Squares of differential operators for a quartic dispersion

(a) On the line, with p = −i d/dx, let H = p⁴ − (1/2)p² + (1/2)x⁴. Enclose E₀, the infimum of ⟨H⟩.
(b) As in (a), with H = p⁴ − 4p² + (1/2)x⁴.
(c) As in (a), with H = p⁴ − 6p² + (1/2)x⁴.

Bounds are rounded outwards (lower ones down, upper ones up). Gaps and percentages come from the rounded numbers as printed.

(a) H is real, so take ψ real. Products are reduced by parts: ∫fψψ′ = −½∫f′ψ², ∫fψ′ψ″ = −½∫f′ψ′² and ∫fψψ″ = ∫(½f″ψ² − fψ′²).

The squares
  ‖ψ″ + (1/2)ψ‖² = ⟨p⁴ − p² + 1/4⟩
  (1/2)‖x²ψ − (1/2)ψ‖² = ⟨(1/2)x⁴ − (1/2)x² + 1/8⟩
  (1/2)‖ψ′ + xψ‖² = ⟨(1/2)p² + (1/2)x² − 1/2⟩
add up to ⟨H − 1/8⟩, so E₀ ≥ 1/8 = 0.125.

Mixing xψ′ into the squares does better:
  ‖ψ″ + (7/10)x²ψ + (7/6)xψ′ + (2/3)ψ‖² = ⟨p⁴ − (7/180)px²p − (5/2)p² + (49/100)x⁴ − (91/60)x² + 16/15⟩
  (1/100)‖x²ψ + (5/3)xψ′‖² = ⟨(1/36)px²p + (1/100)x⁴ − (1/20)x²⟩
  (1/90)‖xψ′ − ψ‖² = ⟨(1/90)px²p + 1/45⟩
  2‖ψ′ + (53/60)xψ‖² = ⟨2p² + (2809/1800)x² − 53/30⟩
  (11/1800)‖xψ‖² = ⟨(11/1800)x²⟩
These add up to ⟨H − 61/90⟩, so E₀ ≥ 61/90 > 0.677.

The state e^(−x²/2) has ⟨p⁴⟩ = 3/4, ⟨p²⟩ = 1/2 and ⟨x⁴⟩ = 3/4, so E₀ ≤ 3/4 − 1/4 + 3/8 = 7/8 = 0.875.

The state (1 − x²/10)e^(−3x²/10) has ⟨p⁴⟩ = 423/820, ⟨p²⟩ = 35/82 and ⟨x⁴⟩ = 1475/1476, so E₀ ≤ 423/820 − 35/164 + 1475/2952 = 11839/14760 < 0.803.

So 0.677 ≤ E₀ ≤ 0.803, a gap of 15% of the height above the least value of H's Weyl symbol (0.830). Numerically (uncertified) E₀ ≈ 0.7679. On the same scale the lower bounds 0.125 and 0.677 miss it by 77% and 11%, and the upper bounds 0.875 and 0.803 by 13% and 4.2%.

(b) The squares
  ‖ψ″ + 2ψ‖² = ⟨p⁴ − 4p² + 4⟩
  (1/2)‖x²ψ‖² = ⟨(1/2)x⁴⟩
add up to ⟨H + 4⟩, so E₀ ≥ −4.

Mixing xψ′ into the squares does better:
  ‖ψ″ + (7/10)x²ψ + (47/40)xψ′ + (59/40)ψ‖² = ⟨p⁴ − (31/1600)px²p − (33/8)p² + (49/100)x⁴ − (161/400)x² + 737/400⟩
  (1/100)‖x²ψ + (1/4)xψ′ − (3/4)ψ‖² = ⟨(1/1600)px²p + (1/100)x⁴ − (9/400)x² + 3/400⟩
  (3/160)‖xψ′ + ψ‖² = ⟨(3/160)px²p⟩
  (1/8)‖ψ′ + (9/5)xψ‖² = ⟨(1/8)p² + (81/200)x² − 9/40⟩
  (1/50)‖xψ‖² = ⟨(1/50)x²⟩
These add up to ⟨H + 13/8⟩, so E₀ ≥ −13/8 = −1.625.

The state e^(−3x²/4) has ⟨p⁴⟩ = 27/16, ⟨p²⟩ = 3/4 and ⟨x⁴⟩ = 1/3, so E₀ ≤ 27/16 − 3 + 1/6 = −55/48 < −1.145.

The state (1 − x²/3)e^(−5x²/12) has ⟨p⁴⟩ = 925/432, ⟨p²⟩ = 35/36 and ⟨x⁴⟩ = 3/5, so E₀ ≤ 925/432 − 35/9 + 3/10 = −3127/2160 < −1.447.

So −1.625 ≤ E₀ ≤ −1.447, a gap of 7.2% of the height above the least value of H's Weyl symbol (2.47). Numerically (uncertified) E₀ ≈ −1.5314. On the same scale the lower bounds −4.000 and −1.625 miss it by 100% and 3.8%, and the upper bounds −1.145 and −1.447 by 16% and 3.4%.

(c) The squares
  ‖ψ″ + 3ψ‖² = ⟨p⁴ − 6p² + 9⟩
  (1/2)‖x²ψ‖² = ⟨(1/2)x⁴⟩
add up to ⟨H + 9⟩, so E₀ ≥ −9.

Mixing xψ′ into the squares does better:
  ‖ψ″ + (12/25)x²ψ + (24/25)xψ′ + (63/25)ψ‖² = ⟨p⁴ − (24/625)px²p − 6p² + (144/625)x⁴ + (648/625)x² + 3057/625⟩
  (337/1250)‖x²ψ + (124/337)xψ′ − (462/337)ψ‖² = ⟨(7688/210625)px²p + (337/1250)x⁴ − (648/625)x² + 135366/210625⟩
  (16/8425)‖xψ′ − (27/16)ψ‖² = ⟨(16/8425)px²p + 1161/134800⟩
These add up to ⟨H + 2217/400⟩, so E₀ ≥ −2217/400 > −5.55.

The state e^(−x²) has ⟨p⁴⟩ = 3, ⟨p²⟩ = 1 and ⟨x⁴⟩ = 3/16, so E₀ ≤ 3 − 6 + 3/32 = −93/32 < −2.90.

The state (1 − 2x²/3)e^(−x²/2) has ⟨p⁴⟩ = 23/4, ⟨p²⟩ = 11/6 and ⟨x⁴⟩ = 7/4, so E₀ ≤ 23/4 − 11 + 7/8 = −35/8 < −4.37.

So −5.55 ≤ E₀ ≤ −4.37, a gap of 32% of the height above the least value of H's Weyl symbol (3.74). Numerically (uncertified) E₀ ≈ −5.262. On the same scale the lower bounds −9.00 and −5.55 miss it by 100% and 7.7%, and the upper bounds −2.90 and −4.37 by 63% and 24%.